Three charges in a plane: finding a lower bound with a short, complete proof

Particles 1 and 2 move in the xy plane with masses 1 and 10 and charges −1 and −1, around a fixed particle 3 of charge 1.5. The distances of 1 and 2 from 3 are a and b, and from each other u. Throughout, ∇² stands for Σ∇ᵢ²/mᵢ and ∇f·∇g for Σ∇ᵢf·∇ᵢg/mᵢ, summed over the moving particles. E is the ground-state energy. In units with ħ = 1, in which the Coulomb energy of unit charges at unit distance is 1,
  H = −∇²/2 + V, with V = −3/(2a) − 3/(2b) + 1/u.
A large variational calculation gives E ≈ −45.521 (computed), and the continuum starts at −45. The task is to prove a lower bound without a basis set.

The configurations are |a − b| ≤ u ≤ a + b. The cosines of the triangle's angles at 1, 2 and 3 are c₁ = (a² + u² − b²)/(2au), c₂ = (b² + u² − a²)/(2bu) and c = (a² + b² − u²)/(2ab). The lowest state is unique and has no nodes, so it is a function of a, b and u. With Δ = ∇²,
  |∇a|² = 1, |∇b|² = 1/10, |∇u|² = 11/10, ∇a·∇b = 0, ∇a·∇u = c₁, ∇b·∇u = c₂/10, Δa = 1/a, Δb = 1/(10b), Δu = 11/(10u).

The local energy of φ = exp(−S) is
  W = Hφ/φ = V + ΔS/2 − |∇S|²/2.
For any state ψ of this form, integration by parts gives ⟨ψ|H − W|ψ⟩ = ∫|∇ψ − ψ∇φ/φ|²/2 ≥ 0, so E ≥ inf W (Barta's inequality). Here S must be finite inside the region. It may have cusps, but no kink across a surface, which would add a delta function to W. To be checked by hand, the proof must be short, so allow at most 30 terms in the numerator of W minus a constant, as one fraction in a, b and u. Limits are for ε → 0⁺. Proved bounds are rounded outwards.

A beam search adds simple terms to S one at a time, within that limit, with constants sized from the variational calculation. At each step it keeps up to three forms of S, judged by their gap to the computed E and the length of the numerator, and in all it tries about 40. The steps below retrace the winning form, and show in hindsight that all but the last fall short of the final bound. Each new term is compared with others that are picked afterwards, from those that do clearly worse, or from the best few of those that are too long for the search.

Start with S = αa + βb, for which
  W = (α − 3)/(2a) + (β − 30)/(20b) + 1/u − α²/2 − β²/20.
A search over simple configurations finds a few that bound inf W from above.
  At a = ε, b = 0.05 + ε, u = 0.05 (particle 1 at 3, in line on the same side of 3), εW tends to C₁ = α/2 − 3/2, which must not be negative.
  At a = 1/ε, b = ε, u = 1/ε + ε (particle 2 at 3, particle 1 far away, in line on opposite sides of 3), εW tends to C₂ = β/20 − 3/2, which must not be negative.
  At a = 1/ε, b = 1/ε, u = 2/ε (both far away, in line on opposite sides of 3), W tends to W₁ = −α²/2 − β²/20.
So inf W ≤ W₁ + 6C₁ + 53C₂ = −α²/2 − β²/20 + 3α + 53β/20 − 177/2 = −3911/80 − (α − 3)²/2 − (2β − 53)²/80. Whatever the coefficients, that is at most −48.8.

Some candidates for a term γf, with all the coefficients optimized (computed):
  f | terms in the numerator | best γ | inf W
  ab/(a + b) | 16 | 1.5 | −47.4
  (a − b)²/(0.5 + a + b)² | 70 | no gain (meaning under about 1% of what is left to gain)
  ab/(0.5 + a + b)² | 70 | no gain
  b²/(0.05 + b) | 16 | no gain
The winning form has f = ab/(a + b), for which Δf = (a − b)(a³ − 10b³)/(10ab(a + b)³), so that S = αa + βb + γab/(a + b).
The optimum has α ≈ 2.20, β ≈ 28.5 and γ ≈ 1.46. To leave room to round the coefficients, aim for E ≥ −47.6.

Round the coefficients to fractions one at a time, optimizing the rest again. Repeat with larger denominators, and keep the shortest proof found. With S = 9a/4 + 115b/4 + 5ab/(4(a + b)),
  ∂S/∂a = 9/4 + 5b/(4(a + b)) − 5ab/(4(a + b)²) = (9a² + 18ab + 14b²)/(4(a + b)²)
  ∂S/∂b = 115/4 + 5a/(4(a + b)) − 5ab/(4(a + b)²) = 5(24a² + 46ab + 23b²)/(4(a + b)²)
  ∂S/∂u = 0
  ΔS = 9/(4a) + 23/(8b) + a/(8b(a + b)) + 5b/(4a(a + b)) − 3a/(8(a + b)²) − 15b/(4(a + b)²) + 11ab/(4(a + b)³)
Multiply W + 47.6 by D = 320abu(a + b)⁴, which is positive, one part at a time:
  D(V + 47.6) = 320a⁵b − 480a⁵u + 1280a⁴b² − 2400a⁴bu + 1920a³b³ − 4800a³b²u + 1280a²b⁴ − 4800a²b³u + 320ab⁵ − 2400ab⁴u − 480b⁵u + 15232a⁵bu + 60928a⁴b²u + 91392a³b³u + 60928a²b⁴u + 15232ab⁵u
  DΔS/2 = 480a⁵u + 2200a⁴bu + 4180a³b²u + 3800a²b³u + 1900ab⁴u + 560b⁵u
  D|∇S|²/2 = 10abu(9a² + 18ab + 14b²)² + 25abu(24a² + 46ab + 23b²)²
    = 15210a⁵bu + 58440a⁴b²u + 86260a³b³u + 57940a²b⁴u + 15185ab⁵u
  N = D(W + 47.6) = 320a⁵b + 1280a⁴b² − 200a⁴bu + 1920a³b³ − 620a³b²u + 1280a²b⁴ − 1000a²b³u + 320ab⁵ − 500ab⁴u + 80b⁵u + 22a⁵bu + 2488a⁴b²u + 5132a³b³u + 2988a²b⁴u + 47ab⁵u
Take out squares, and factors that can't be negative in any configuration:
  N = 20b³(2a + 3u)(2b − 3a)²/3 + 20ab(10a³ + 31a²b + 59ab² + 13b³)(a + b − u) + 120a⁵b + 460a⁴b² + 20ab⁵/3 + 22a⁵bu + 2488a⁴b²u + 5132a³b³u + 2988a²b⁴u + 47ab⁵u
In the final forms, every term is a product of squares and of factors that are nonnegative in the allowed ranges, so W ≥ −47.6 everywhere, and E ≥ −47.6.